Heat-bath dynamics of an Ising chain with a three-spin coupling

Each site of an infinite chain has a spin + or −. A configuration's weight has a factor 2 for each triple of consecutive spins whose product is + and 2 for each pair of equal neighbours. At rate 1 each site is redrawn given all the others. Bound the generator's gap Δ in equilibrium.

All bounds are rounded outwards (lower ones down, upper ones up). The percentage width comes from the printed bounds, as does the percentage after “at least”, which is rounded down.

Minus the generator is H = Σhᵢ, with projectors hᵢ = 1 − (conditional average over site i). In each context, with a dot for that site, the odds of +:− are
32:1 in ++·++
8:1 in ++·+− −+·++
1:2 in ++·−+ +−·++ +−·−− −+·−− −−·+− −−·−+
2:1 in ++·−− −+·+− −−·++ −−·−−
1:8 in +−·+− +−·−+ −+·−+

Path coupling gives Δ ≥ κ if a one-site difference between two copies always heals faster, by κ, than it spreads. It spreads to a neighbour at the difference of that neighbour's two flip rates. The worst contexts, one for each net rate:
context | healing rate | spreading rates at offsets −2,−1,1,2 | net
+−++·+++− | 1 | 2/9, 7/9, 7/11, 2/9 | −85/99
−+++·++−− | 1 | 2/9, 7/11, 7/9, 1/3 | −32/33
+−++·++−+ | 1 | 2/9, 7/9, 7/9, 2/9 | −1
+−++·++−− | 1 | 2/9, 7/9, 7/9, 1/3 | −10/9
−−++·++−− | 1 | 1/3, 7/9, 7/9, 1/3 | −11/9
So it fails.

H² is H plus anticommutators, and only nearby ones can be negative. They obey {hᵢ,hⱼ} ≥ −c(hᵢ + hⱼ), with c the largest canonical correlation below 1 between the two sites, given the rest. The leading cases at each distance, one for each nonzero value:
context | joint weights | c²
++··++ | [[32,1], [1,2]] | 63²/(33·3·33·3) = 49/121
++··+− | [[32,4], [1,8]] | 252²/(36·9·33·12) = 49/99
++··−+ | [[8,16], [1,8]] | 48²/(24·9·9·24) = 4/81
++··−− | [[8,4], [1,2]] | 12²/(12·3·9·6) = 2/27
−+··+− | [[8,1], [1,8]] | 63²/(9·9·9·9) = 49/81
−+··−− | [[2,1], [1,2]] | 3²/(3·3·3·3) = 1/9
++·+·++ | [[256,8], [8,1]] | 192²/(264·9·264·9) = 64/9801
++·+·+− | [[64,8], [2,1]] | 48²/(72·3·66·9) = 16/891
++·+·−− | [[32,16], [1,2]] | 48²/(48·3·33·18) = 8/297
++·−·++ | [[1,2], [2,1]] | 3²/(3·3·3·3) = 1/9
++·−·+− | [[1,8], [2,4]] | 12²/(9·6·3·12) = 2/27
+−·+·+− | [[8,1], [16,8]] | 48²/(9·24·24·9) = 4/81
So c ≤ 7/9 and 1/3 at distances 1 and 2: H² ≥ (1 − 2Σc)H has coefficient −11/9 and fails.

The transfer matrix on ++, +−, −+, −− is [[4,1,0,0], [0,0,1,4], [2,2,0,0], [0,0,2,2]]. From x⁴ − 6x³ + 6x² − 6x + 36 = 0 its top eigenvalue is 4.616, with left vector (1, 0.3500, 0.3078, 0.5353) and right (1, 0.6156, 0.7001, 0.5353). Unrounded, these give P(+++) = 0.5046, P(++−) = 0.0777, P(+−+) = 0.0309, P(+−−) = 0.0945, P(−++) = 0.0777, P(−+−) = 0.0478, P(−−+) = 0.0945, P(−−−) = 0.0723.

Upper bounds. A test function Σₓe^(ikx)uₓ gives Δ ≤ f/S, its Dirichlet form over its variance, per site. Below, [w] is 1 where the string w occurs and 0 elsewhere. For u = [++] at k = 0, f sums probability × rate × |change|² over one direction of each move that contributes: ++(−→+)++ 0.0118 × 32/33 × 4; ++(−→+)+− 0.00729 × 8/9 × 4; ++(−→+)−+ 0.0332 × 1/3 × 1; ++(−→+)−− 0.0254 × 2/3 × 1; −+(−→+)++ 0.00729 × 8/9 × 4; −+(−→+)+− 0.00449 × 2/3 × 4; −+(−→+)−+ 0.0204 × 1/9 × 1; −+(−→+)−− 0.0156 × 1/3 × 1; +−(−→+)++ 0.0332 × 1/3 × 1; +−(−→+)+− 0.0204 × 1/9 × 1; −−(−→+)++ 0.0254 × 2/3 × 1; −−(−→+)+− 0.0156 × 1/3 × 1. S is the Fourier sum of the covariances at all distances, and both come from unrounded values. The best few distinct bounds from each length of string, with k the best multiple of π/2 or π/3 for each u:
u | mean | covariance at distance 0, 1, … | k | S | f | Δ ≤
spin | 0.415 | 0.827, 0.326, 0.139 | 0 | 2.26 | 0.487 | 0.216
[++] | 0.582 | 0.243, 0.166, 0.0983 | 0 | 1.02 | 0.181 | 0.178
[−−] | 0.167 | 0.139, 0.0445, 0.00349 | 0 | 0.2905 | 0.1647 | 0.567
[+++] | 0.505 | 0.250, 0.183, 0.124 | 0 | 1.20 | 0.214 | 0.179
[+−−] | 0.0945 | 0.0856, −0.00894, −0.00894 | 0 | 0.06600 | 0.03827 | 0.580
[++++] | 0.437 | 0.246, 0.188, 0.137, 0.0934 | 0 | 1.33 | 0.258 | 0.194
Optimizing u on 3, 4, 5, 7, 9 sites (4, 8, 16, 64, 256 parameters, 0.8 s) gives Δ ≤ 0.1628, 0.1614, 0.1612, 0.16105, 0.16104 at k = 0.

Lower bounds. Let εₘ be the least nonzero level of m consecutive terms with the worst fixed boundary. Terms more than 2 apart commute, so their products are ≥ 0, and ‖h‖ ≤ 1. Squaring the block and adding its translates, as Knabe did, then gives Δ ≥ (mεₘ − 2²)/(m − 2), which no length below makes positive. A semidefinite program also finds a γ for which H² − γH splits into positive m-term pieces and positive distant products, so Δ ≥ γ.
m | largest matrix | εₘ ≥ | that boundary | unknowns in the program | γ | seconds
3 | 8 | 0.2353 | −+…+− | 96 | 0.1510 | 0.1
4 | 16 | 0.2264 | −+…+− | 448 | 0.1578 | 0.3
5 | 32 | 0.2049 | −+…+− | 1920 | 0.16008 | 3
6 | 64 | 0.1987 | −+…+− | – | not run | 0.06
7 | 128 | 0.1938 | −+…+− | – | not run | 0.2
8 | 256 | 0.1886 | −+…+− | – | not run | 0.8

So 0.16008 ≤ Δ ≤ 0.16104, a width of 0.60% of the upper bound. The level ε₈ exceeds Δ by at least 17%.